A stack of five layers of electrons and holes

Fermions with the Coulomb interaction fill parallel planes, each with density 1/(πr_s²) and a neutralizing background in that plane, with no tunnelling. In Hartree units, we bound the ground-state energy per particle, ε, for d = 1, 2 and 5.

Layer | Height z | Charge | r_s | Flavours | Principal masses
1 | 0 | −1 | 1.5 | 2 | 1, 2
2 | d | 1 | 3 | 2 | 0.5
3 | 2d | 1 | 2 | 2 | 1
4 | 3d | −1 | 1.5 | 4 | 1, 2
5 | 4d | 1 | 3 | 2 | 2

Bounds on ε are rounded outwards (lower ones down, upper ones up). Gaps and the trial's gain come from the printed numbers.

A layer with ν flavours has kinetic energy at least t = 1/(ν m r_s²), and its Fermi sea has the exchange energy −8/(3π√ν r_s), with m the masses' geometric mean and exchange reduced by the ellipse. From above, each layer is independently a sea, a polarized sea or a crystal (a polarized determinant of Gaussians on a triangular lattice). Let x be its share of the particles.

Layer | Share x | t | Exchange | Best state | Kinetic | Potential
1 | 16/49 | 0.15713 | −0.397 | polarized | 0.3143 | −0.5617
2 | 4/49 | 0.11111 | −0.200 | sea | 0.1111 | −0.2001
3 | 9/49 | 0.12500 | −0.300 | sea | 0.1250 | −0.3001
4 | 16/49 | 0.07857 | −0.281 | polarized | 0.3143 | −0.5617
5 | 4/49 | 0.02778 | −0.200 | crystal | 0.0704 | −0.3061
So Σxt = 0.11126 and ε ≤ −0.220.

From below (Onsager, Lieb–Narnhofer), smear each charge of layer i, and its background, over a ball of radius Rᵢ, and let zᵢⱼ be the layers' distances. By Newton's theorem that can only lower repulsion, and leaves attraction alone if Rᵢ + Rⱼ ≤ zᵢⱼ. The smeared energy is positive, once the self-energies 3x/(5R) are added. A sheet's potential is −2πn|z|, so unsmearing the backgrounds costs xᵢ⟨|zᵢⱼ + h − h′| − zᵢⱼ⟩/r_s,j² for each ordered pair of layers, h and h′ being heights in their balls. Within a layer that's 18xR/(35r_s²). For hollow shells 3/5 and 18/35 become 1/2 and 2/3.

d = 1 | 1 | 2 | 3 | 4 | 5
R | 0.65 | 0.35 | 0.48 | 0.52 | 0.48
R/r_s | 0.43 | 0.12 | 0.24 | 0.35 | 0.16
self-energy | 0.30141 | 0.13994 | 0.22959 | 0.37677 | 0.10204
own background | 0.04851 | 0.00163 | 0.01134 | 0.03881 | 0.00224
Opposite charges about touch for 1–2 (0.65 + 0.35 ≤ 1), 3–4 (0.48 + 0.52 ≤ 1) and 4–5 (0.52 + 0.48 ≤ 1). No two layers' balls overlap. So ε ≥ 0.11126 − 1.14975 − 0.10253, which certifies −1.142.

d = 2 | 1 | 2 | 3 | 4 | 5
R | 1.17 | 0.83 | 1.01 | 0.99 | 1.01
R/r_s | 0.78 | 0.28 | 0.51 | 0.66 | 0.34
self-energy | 0.16745 | 0.05901 | 0.10911 | 0.19790 | 0.04849
own background | 0.08732 | 0.00387 | 0.02385 | 0.07389 | 0.00471
Opposite charges about touch for 1–2 (1.17 + 0.83 ≤ 2), 3–4 (1.01 + 0.99 ≤ 2) and 4–5 (0.99 + 1.01 ≤ 2). No two layers' balls overlap. So ε ≥ 0.11126 − 0.58196 − 0.19364, which certifies −0.665.

d = 5 | 1 | 2 | 3 | 4 | 5
R | 1.62 | 3.24 | 2.16 | 1.62 | 3.24
R/r_s | 1.1 | 1.1 | 1.1 | 1.1 | 1.1
self-energy | 0.12094 | 0.01512 | 0.05102 | 0.12094 | 0.01512
own background | 0.12091 | 0.01511 | 0.05101 | 0.12091 | 0.01511
Opposite charges about touch for 1–2 (1.62 + 3.24 ≤ 5) and 4–5 (1.62 + 3.24 ≤ 5). The overlap 2–3 costs less than 0.00001. So ε ≥ 0.11126 − 0.32314 − 0.32305 − 0.00001, which certifies −0.535.

ε ≥ | d = 1 | d = 2 | d = 5
equal shells | −1.007 (R = 0.5) | −0.625 (R = 1) | −0.577 (R = 1.45)
unequal shells | −0.980 | −0.623 | −0.561
unequal balls | −1.142 | −0.665 | −0.535
best gap/0.331, the trial's gain over Σxt | 230% | 122% | 95%